When does the tail 1/r⁴ + 1/r⁶ + 2/r⁸ outside a hard core first bind in two dimensions, |m| = 1? Pointwise and averaged bounds

Take H = −∇² − g v(r) (ħ = 1, mass ½) in the continuum in two dimensions, with v(r) = 1/r⁴ + 1/r⁶ + 2/r⁸ outside a hard core at r = 1, where the wavefunction vanishes. Bound states with |m| = 1 appear at g = g₁, g₂, …. Write the radial function at zero energy as f/r, and bound g₁ by iterating from f₀ = 1. Compare the start 1 − 1/r⁴, and the case of |m| = 2.

Bounds are rounded outwards (lower ones down, upper ones up), and Temple's parameter ρ is rounded down. Errors and gaps come from the printed numbers.

Let h = Gf be the bounded solution of −h″ + h′/r = v f with h(1) = 0. G has a positive kernel and eigenvalues 1/gⱼ, so g₁ lies between the extremes of f/Gf for any positive f (Collatz–Wielandt). Put fₙ₊₁ = Gfₙ.

v f₀ = 1/r⁴ + 1/r⁶ + 2/r⁸
f₁ = 5/24 − 1/(8r²) − 1/(24r⁴) − 1/(24r⁶)
f₀/f₁ has its minimum 1/(5/24) = 24/5 = 4.8 at r = ∞, and diverges at r = 1. Indeed f₀ − (24/5)f₁ = z²(3 + z² + z⁴)/5 ≥ 0, with z = 1/r.
v f₁ = 5/(24r⁴) + 1/(12r⁶) + 1/(4r⁸) − 1/(3r¹⁰) − 1/(8r¹²) − 1/(12r¹⁴)
f₂ = 13/448 − 5/(192r²) − 1/(288r⁴) − 1/(192r⁶) + 1/(240r⁸) + 1/(960r¹⁰) + 1/(2016r¹²)
f₁/f₂ has its minimum (5/24)/(13/448) = 280/39 ≈ 7.1795 at r = ∞, and has its maximum, from the slopes, (2/3)/(479/10080) = 6720/479 ≈ 14.029 at r = 1. Indeed f₁ − (280/39)f₂ = z²(1 − z²)(174 + 127z² + 115z⁴ + 31z⁶ + 10z⁸)/2808 ≥ 0, with z = 1/r.
v f₂ = 13/(448r⁴) + 1/(336r⁶) + 115/(4032r⁸) − 35/(576r¹⁰) − 23/(2880r¹²) − 1/(192r¹⁴) + 199/(20160r¹⁶) + 13/(5040r¹⁸) + 1/(1008r²⁰)
f₃ = 720211/203212800 − 13/(3584r²) − 1/(8064r⁴) − 115/(193536r⁶) + 7/(9216r⁸) + 23/(345600r¹⁰) + 1/(32256r¹²) − 199/(4515840r¹⁴) − 13/(1451520r¹⁶) − 1/(362880r¹⁸)
f₂/f₃ has its minimum (13/448)/(720211/203212800) = 5896800/720211 ≈ 8.1876 at r = ∞, and has its maximum, from the slopes, (479/10080)/(14549/2903040) = 137952/14549 ≈ 9.4819 at r = 1. Then f₄ is found in the same way, but not written out.

G is symmetric, so aᵢ₊ⱼ = ∫₁^∞ v fᵢ fⱼ dr/r depends only on i + j, and each aₖ/aₖ₊₁ is a Rayleigh quotient above g₁.
a₀ = 1/4 + 1/6 + 1/4 = 2/3 ≈ 0.6666667
a₁ = 5/96 + 1/72 + 1/32 − 1/30 − 1/96 − 1/168 = 479/10080 ≈ 0.04751984, a₀/a₁ = 6720/479 ≈ 14.02923
a₂ = 14549/2903040 ≈ 0.005011643, a₁/a₂ = 137952/14549 ≈ 9.481889
a₃ ≈ 0.0005618149, a₂/a₃ = 87381294/9795613 ≈ 8.920452
a₄ ≈ 0.00006389653, a₃/a₄ ≈ 8.792573

Temple's inequality needs a number ρ ≤ g₂. Here Tr G = ∫₁^∞ r v (1 − 1/r²) dr/2 = 5/24 ≈ 0.20833, so g₁ ≤ a₁/a₂ ≤ 9.482 gives g₂ ≥ 1/(5/24 − 1/9.482) ≥ 9.72. Likewise Tr G² = 59/4032 ≈ 0.014633 gives g₂ ≥ 16.8. With ρ = 16.8, g₁ ≥ (ρaₖ₊₁ − aₖ)/(ρaₖ₊₂ − aₖ₊₁) if the numerator is positive, and k = 0 gives about 0.131667/0.0366758. The row for fₙ gives the extremes of fₙ₋₁/fₙ, and then Temple's lower and Rayleigh's upper bound from the unrounded moments up to a₂ₙ, each pair with its relative gap.

iterate | least ratio | greatest | gap/g₁ | Temple | Rayleigh | gap/g₁
f₁ | 4.80 | none | open | 3.59 | 9.49 | 67%
f₂ | 7.17 | 14.03 | 78% | 8.652 | 8.793 | 1.6%
f₃ | 8.18 | 9.49 | 15% | 8.7386 | 8.7491 | 0.12%
f₄ | 8.56 | 8.93 | 4.2% | 8.74460 | 8.74548 | 0.010%

A validated node count gives 8.745140 < g₁ < 8.745141, and g₂ ≈ 29.74. Measured from the middle of that interval, the last step divided the least ratio's error by 3.1 and Rayleigh's by 12. Knowing g₂ ≥ 29.7 would raise Temple's bound at f₂ to 8.7387, and cut its error from 1.1% to 0.074%.

Starting instead from f₀ = 1 − 1/r⁴:
v f₀ = 1/r⁴ + 1/r⁶ + 1/r⁸ − 1/r¹⁰ − 2/r¹²
f₁ = 19/120 − 1/(8r²) − 1/(24r⁴) − 1/(48r⁶) + 1/(80r⁸) + 1/(60r¹⁰)
f₀/f₁ has its minimum 1/(19/120) = 120/19 ≈ 6.3158 at r = ∞, and has its maximum, from the slopes, 4/(11/40) = 160/11 ≈ 14.545 at r = 1. Indeed f₀ − (120/19)f₁ = z²(1 − z²)(30 + 2z² + 7z⁴ + 4z⁶)/38 ≥ 0, with z = 1/r.
v f₁ = 19/(120r⁴) + 1/(30r⁶) + 3/(20r⁸) − 5/(16r¹⁰) − 11/(120r¹²) − 1/(80r¹⁴) + 1/(24r¹⁶) + 1/(30r¹⁸)
f₂ = 12013/604800 − 19/(960r²) − 1/(720r⁴) − 1/(320r⁶) + 1/(256r⁸) + 11/(14400r¹⁰) + 1/(13440r¹²) − 1/(5376r¹⁴) − 1/(8640r¹⁶)
f₁/f₂ has its minimum (19/120)/(12013/604800) = 95760/12013 ≈ 7.9714 at r = ∞, and has its maximum, from the slopes, (11/40)/(691/24192) = 33264/3455 ≈ 9.6278 at r = 1. Indeed f₁ − (95760/12013)f₂ = z²(1 − z²)(94470 + 6260z² + 18015z⁴ − 35721z⁶ − 5225z⁸ − 6935z¹⁰ − 2660z¹²)/2883120 ≥ 0, with z = 1/r.
a₀ = 1/4 + 1/6 − 1/5 − 1/4 + 1/14 + 1/8 = 137/840 ≈ 0.1630952
a₁ = 60157/3326400 ≈ 0.01808472, a₀/a₁ = 542520/60157 ≈ 9.018402
a₂ = 1050689/512512000 ≈ 0.002050077, a₁/a₂ ≈ 8.821482
So a₁/a₂ gives g₁ ≤ 8.822, an error of 0.88% instead of 8.5%, and f₁/f₂ lies between 7.97 and 9.63, a gap of 19% instead of 78%.

For |m| = 2, the radial function is f/r², −h″ + 3h′/r = v f with h(1) = 0, and aᵢ₊ⱼ = ∫₁^∞ v fᵢ fⱼ dr/r³. From f₀ = 1:
v f₀ = 1/r⁴ + 1/r⁶ + 2/r⁸
f₁ = 71/480 − 1/(12r²) − 1/(32r⁴) − 1/(30r⁶)
f₀/f₁ has its minimum 1/(71/480) = 480/71 ≈ 6.7606 at r = ∞, and diverges at r = 1. Indeed f₀ − (480/71)f₁ = z²(40 + 15z² + 16z⁴)/71 ≥ 0, with z = 1/r.
v f₁ = 71/(480r⁴) + 31/(480r⁶) + 29/(160r⁸) − 37/(160r¹⁰) − 23/(240r¹²) − 1/(15r¹⁴)
f₂ = 3743/268800 − 71/(5760r²) − 31/(15360r⁴) − 29/(9600r⁶) + 37/(15360r⁸) + 23/(33600r¹⁰) + 1/(2880r¹²)
f₁/f₂ has its minimum (71/480)/(3743/268800) = 39760/3743 ≈ 10.622 at r = ∞, and has its maximum, from the slopes, (59/120)/(8293/403200) = 198240/8293 ≈ 23.904 at r = 1. Indeed f₁ − (39760/3743)f₂ = z²(1 − z²)(513160 + 407395z² + 393979z⁴ + 118144z⁶ + 39760z⁸)/10779840 ≥ 0, with z = 1/r.
a₀ = 1/6 + 1/8 + 1/5 = 59/120 ≈ 0.4916667
a₁ = 71/2880 + 31/3840 + 29/1600 − 37/1920 − 23/3360 − 1/240 = 8293/403200 ≈ 0.02056796, a₀/a₁ = 198240/8293 ≈ 23.90450
a₂ ≈ 0.0013228543, a₁/a₂ = 52544448/3379463 ≈ 15.54816
a₃ ≈ 0.000091721947, a₂/a₃ ≈ 14.42244
a₄ ≈ 6.4885366×10⁻⁶, a₃/a₄ ≈ 14.13600
Tr G² = 9629/1612800 ≈ 0.0059704 and g₁ ≤ a₁/a₂ ≤ 15.55 allow ρ = 23.3. Temple's quotient at f₂ is about 0.000814267/0.0000594610, so the moments give 13.69 ≤ g₁ ≤ 14.14, while f₁/f₂ lies between 10.6 and 24.0. These gaps are 3.2% and 96% of the node count's g₁ ≈ 14.01.